Testing the largest local energy for a quadratic-plus-quartic potential in three dimensions

(a) A particle in three dimensions has H = −∇² + V with V = r⁴ − 2r² (ħ²/2m = 1). E₀ is its lowest energy with angular momentum ℓ = 1. Writing ψ = rYf(r), with Y a spherical harmonic, makes f a radial function in 5 dimensions, with ∇²f = f″ + 4f′/r and weight r⁴. Let φ > 0 stand for f and have −φ′/φ = W, where W = −2r² − r/2. Prove or refute the claim E₀ ≤ sup Hφ/φ.
(b) E₀ is its lowest energy with angular momentum ℓ = 2. Writing ψ = r²Yf(r), with Y a spherical harmonic, makes f a radial function in 7 dimensions, with ∇²f = f″ + 6f′/r and weight r⁶. Let φ > 0 stand for f and have −φ′/φ = W, where W = −2r². The rest is as in (a).

Bounds are rounded outwards (lower ones down, upper ones up). Gaps and percentages come from the rounded numbers as printed.

(a) The local energy is U = Hφ/φ = V + div W − W², where div W = W′ + 4W/r. Here
  div W = −12r − 5/2 and W² = 4r⁴ + 2r³ + r²/4
  U = −3r⁴ − 2r³ − 9r²/4 − 12r − 5/2
  −5/2 − U = 3r⁴ + 2r³ + 9r²/4 + 12r ≥ 0
so sup U ≤ −5/2 = −2.5. That would bound E₀ if φ were a trial state, but it is not normalizable.

The other half of Barta's inequality, E₀ ≥ inf U, holds for any other W too, and needs no decay. With W = ar, U = r⁴ − (a² + 2)r² + 5a, and inf U is largest near a = 1.33. For W = r,
  div W = 5 and W² = r²
  U = r⁴ − 3r² + 5
  U − 11/4 = r⁴ − 3r² + 9/4 = (r² − 3/2)² ≥ 0
so E₀ ≥ 11/4 = 2.75. That exceeds −5/2, so the claim is false.

Upper bound. The state f = e^(−ar²/2) has ⟨rⁿ⁺²⟩/⟨rⁿ⟩ = (n + 5)/(2a), and kinetic energy 5a/2. So ⟨H⟩ = 5a/2 + 35/(4a²) − 5/a, which has a minimum near a = 1.57, and a = 3/2 gives E₀ ≤ 15/4 + 35/9 − 10/3 = 155/36 < 4.31.

So 2.75 ≤ E₀ ≤ 4.31, a gap of 30% of the height above the bottom of the well (5.13). Numerically (uncertified) E₀ ≈ 4.134. On the same scale the lower bound misses it by 27%, and the upper by 3.4%.

(b) The local energy is U = Hφ/φ = V + div W − W², where div W = W′ + 6W/r. Here
  div W = −16r and W² = 4r⁴
  U = −3r⁴ − 2r² − 16r
  −U = 3r⁴ + 2r² + 16r ≥ 0
so sup U ≤ 0. That would bound E₀ if φ were a trial state, but it is not normalizable.

With W = ar, U = r⁴ − (a² + 2)r² + 7a, and inf U is largest near a = 1.57. For W = 3r/2,
  div W = 21/2 and W² = 9r²/4
  U = r⁴ − 17r²/4 + 21/2
  U − 383/64 = r⁴ − 17r²/4 + 289/64 = (r² − 17/8)² ≥ 0
so E₀ ≥ 383/64 > 5.98. That exceeds 0, so the claim is false.

Upper bound. The state f = e^(−ar²/2) has ⟨rⁿ⁺²⟩/⟨rⁿ⟩ = (n + 7)/(2a), and kinetic energy 7a/2. So ⟨H⟩ = 7a/2 + 63/(4a²) − 7/a, which has a minimum near a = 1.76, and a = 5/3 gives E₀ ≤ 35/6 + 567/100 − 21/5 = 2191/300 < 7.31.

So 5.98 ≤ E₀ ≤ 7.31, a gap of 16% of the height above the bottom of the well (8.11). Numerically (uncertified) E₀ ≈ 7.105. On the same scale the lower bound misses it by 14%, and the upper by 2.5%.